A correlation in the Ising ferromagnet on a two-dimensional net with coordination 3 and 5

The infinite net has sites A and B in each cell (x,y). The bonds are A–A(0,1), A–B, B–B(1,0), B–B(0,1) and their translates, where a bare letter means cell 0. Each site has a spin + or −, and δᵢⱼ is 1 for equal spins and 0 otherwise. The Boltzmann weight has a factor 2^δᵢⱼ for each bond. Up to a shift of the energy's zero, that is H = −ΣJσᵢσⱼ with βJ = 0.347. Bound ⟨δᵢⱼ⟩ on sites A and B, averaged over the lattice's symmetries, in any periodic Gibbs state.

Bounds are rounded outwards (lower ones down, upper ones up), and the gaps between them come from the printed numbers.

Averaging over lattice symmetries and reversing all spins keeps a state Gibbs. In a Gibbs state any finite set of free sites has Boltzmann probabilities given its boundary (the Dobrushin–Lanford–Ruelle equations), but the boundary's distribution is unknown. So any quantity's average lies between its least and greatest conditional mean, and terms that average to zero by symmetry may be added to it first. The tables give these conditional means, with one boundary state for each distinct row of means, and in each ⟨X⟩ is the wanted average.

Let site 0 = A be free, with the boundary 1 = A(0,1), 2 = A(0,−1), 3 = B. Take X = δ₀₃.
boundary | odds +:− | X
+++ | 8:1 | 8/9
++− | 2:1 | 1/3
+−+ | 2:1 | 2/3
X is least at ++−, so ⟨X⟩ ≥ 1/3. X is greatest at +++, so ⟨X⟩ ≤ 8/9.

Let sites 0 = A and 1 = B be free, with the boundary 2 = A(0,1), 3 = A(0,−1), 4 = B(1,0), 5 = B(−1,0), 6 = B(0,1), 7 = B(0,−1). Take X = δ₀₁, Y = (δ₀₆ + δ₀₇)/2, V = (δ₁₂ + δ₁₃)/2 and W = (δ₂₆ + δ₃₇)/2. By symmetry ⟨Y⟩ = ⟨V⟩ and ⟨X⟩ = ⟨W⟩.
boundary | odds ++:+−:−+:−− | X | Y | V | W | X + (5/9)(Y − V) + (2/9)(X − W) | X + (5/8)(Y − V) + (2/11)(X − W)
++++++ | 64:2:8:1 | 13/15 | 22/25 | 24/25 | 1 | 0.793 | 523/660
+++++− | 16:2:2:1 | 17/21 | 1/2 | 6/7 | 1/2 | 0.680 | 0.643
++++−− | 8:4:1:2 | 2/3 | 1/5 | 3/5 | 0 | 16/27 | 0.538
+++−++ | 16:2:2:1 | 17/21 | 6/7 | 6/7 | 1 | 0.767 | 0.775
+++−+− | 8:4:1:2 | 2/3 | 1/2 | 3/5 | 1/2 | 0.648 | 0.634
+++−−− | 8:16:1:8 | 16/33 | 3/11 | 3/11 | 0 | 16/27 | 0.573
++−−++ | 8:4:1:2 | 2/3 | 4/5 | 3/5 | 1 | 0.704 | 0.731
++−−+− | 8:16:1:8 | 16/33 | 1/2 | 3/11 | 1/2 | 0.608 | 0.624
++−−−− | 8:64:1:32 | 8/21 | 11/35 | 3/35 | 0 | 16/27 | 0.593
+−++++ | 32:1:16:2 | 2/3 | 11/17 | 1/2 | 1/2 | 0.785 | 0.789
+−+++− | 8:1:4:2 | 2/3 | 1/2 | 1/2 | 1 | 16/27 | 0.606
+−++−+ | 8:1:4:2 | 2/3 | 1/2 | 1/2 | 0 | 0.815 | 0.788
+−++−− | 2:1:1:2 | 2/3 | 1/2 | 1/2 | 1/2 | 0.704 | 0.697
+−+−++ | 8:1:4:2 | 2/3 | 3/5 | 1/2 | 1/2 | 0.759 | 0.759
X + (5/9)(Y − V) + (2/9)(X − W) is least at ++++−−, +++−−− and two other rows, so ⟨X⟩ ≥ 16/27. X + (5/8)(Y − V) + (2/11)(X − W) is greatest at ++++++, so ⟨X⟩ ≤ 523/660.

Let sites 0 = A, 1 = B and 2 = A(0,1) be free, with the boundary 3 = A(0,−1), 4 = B(1,0), 5 = B(−1,0), 6 = B(0,1), 7 = B(0,−1), 8 = A(0,2). Take X = δ₀₁, Y = δ₀₆, V = δ₁₃ and W = δ₂₆. By symmetry ⟨Y⟩ = ⟨V⟩ and ⟨X⟩ = ⟨W⟩.
boundary | odds +++:++−:+−+:+−−:−++:−+−:−−+:−−− | X | Y | V | W | X + (4/19)(Y − V) − (1/15)(X − W) | X + (6/13)(Y − V) + (3/8)(X − W)
++++++ | 256:32:8:1:32:16:4:2 | 98/117 | 11/13 | 112/117 | 100/117 | 0.815 | 0.780
+++++− | 64:32:2:1:8:16:1:2 | 11/14 | 11/14 | 20/21 | 25/42 | 0.738 | 71/91
++++−+ | 64:8:8:1:8:4:4:2 | 26/33 | 9/11 | 28/33 | 28/33 | 0.786 | 0.751
++++−− | 16:8:2:1:2:4:1:2 | 3/4 | 3/4 | 5/6 | 7/12 | 0.721 | 0.774
+++−++ | 16:8:2:1:2:4:1:2 | 3/4 | 1/4 | 5/6 | 5/12 | 0.605 | 0.606
+++−+− | 16:32:2:4:2:16:1:8 | 19/27 | 1/3 | 22/27 | 20/27 | 4654/7695 | 0.468
+++−−+ | 8:4:4:2:1:2:2:4 | 2/3 | 1/3 | 5/9 | 4/9 | 0.605 | 0.647
+++−−− | 8:16:4:8:1:8:2:16 | 2/3 | 3/7 | 11/21 | 16/21 | 0.653 | 0.587
++−+−+ | 16:2:8:1:2:1:4:2 | 2/3 | 3/4 | 7/12 | 5/6 | 0.713 | 0.681
++−+−− | 8:4:4:2:1:2:2:4 | 2/3 | 2/3 | 5/9 | 5/9 | 0.683 | 0.760
++−−−+ | 8:4:16:8:1:2:8:16 | 4/7 | 3/7 | 5/21 | 10/21 | 0.605 | 0.695
++−−−− | 8:16:16:32:1:8:8:64 | 32/51 | 9/17 | 11/51 | 40/51 | 0.704 | 0.713
+−−+−+ | 16:2:32:4:2:1:16:8 | 14/27 | 2/3 | 7/27 | 22/27 | 0.624 | 0.595
+−−+−− | 8:4:16:8:1:2:8:16 | 4/7 | 4/7 | 5/21 | 11/21 | 0.638 | 0.743
+−−−−+ | 8:4:64:32:1:2:32:64 | 12/23 | 11/23 | 5/69 | 34/69 | 0.605 | 0.720
+−−−−− | 8:16:64:128:1:8:32:256 | 104/171 | 11/19 | 11/171 | 136/171 | 0.729 | 0.776
X + (4/19)(Y − V) − (1/15)(X − W) is least at +++−+−, so ⟨X⟩ ≥ 4654/7695. X + (6/13)(Y − V) + (3/8)(X − W) is greatest at +++++−, so ⟨X⟩ ≤ 71/91.

Using every such identity gives a linear program for the boundary states' probabilities. Each row below adds one set of free sites, which replaces any that it contains. Gaps are relative to |⟨δᵢⱼ⟩ − 1/2|, the distance from random states, which is 0.220 at the Monte Carlo estimate ⟨δᵢⱼ⟩ ≈ 0.720.
region added | unknowns | ⟨δᵢⱼ⟩ ≥ | ⟨δᵢⱼ⟩ ≤ | gap | time
each single site | 12 | 0.333 | 0.889 | 253% | 0.01 s
A, A(0,1) | 15 | 0.589 | 0.789 | 91% | 0.01 s
A, B | 22 | 0.592 | 0.784 | 87% | 0.01 s
B, B(0,1) | 70 | 0.592 | 0.779 | 85% | 0.03 s
A, A(0,1), A(0,2) | 74 | 0.649 | 0.764 | 52% | 0.03 s
A, B, A(0,1) | 82 | 0.651 | 0.763 | 51% | 0.04 s
A, A(0,1), B(0,1), A(0,2) | 64 | 0.651 | 0.763 | 51% | 0.03 s
A, A(0,1), B(0,1), A(0,2), A(0,3) | 96 | 0.660 | 0.759 | 45% | 0.05 s
A, A(0,1), B(0,1), A(0,2), B(0,2), A(0,3) | 48 | 0.661 | 0.759 | 45% | 0.03 s
A, A(0,1), B(0,1), A(0,2), A(0,3), B(0,3), A(0,4) | 136 | 0.677 | 0.753 | 35% | 0.2 s

In row 9, the range is [0.638, 0.788] from one region and its own symmetries alone, the same with identities between single sites and [0.661, 0.759] with those between pairs. With the weight 2^(δᵢⱼ) changed to w^(δᵢⱼ), row 9 gives [0.556, 0.558] at w = 5/4, [0.601, 0.619] at w = 3/2, [0.713, 0.928] at w = 3 and [0.740, 0.988] at w = 5.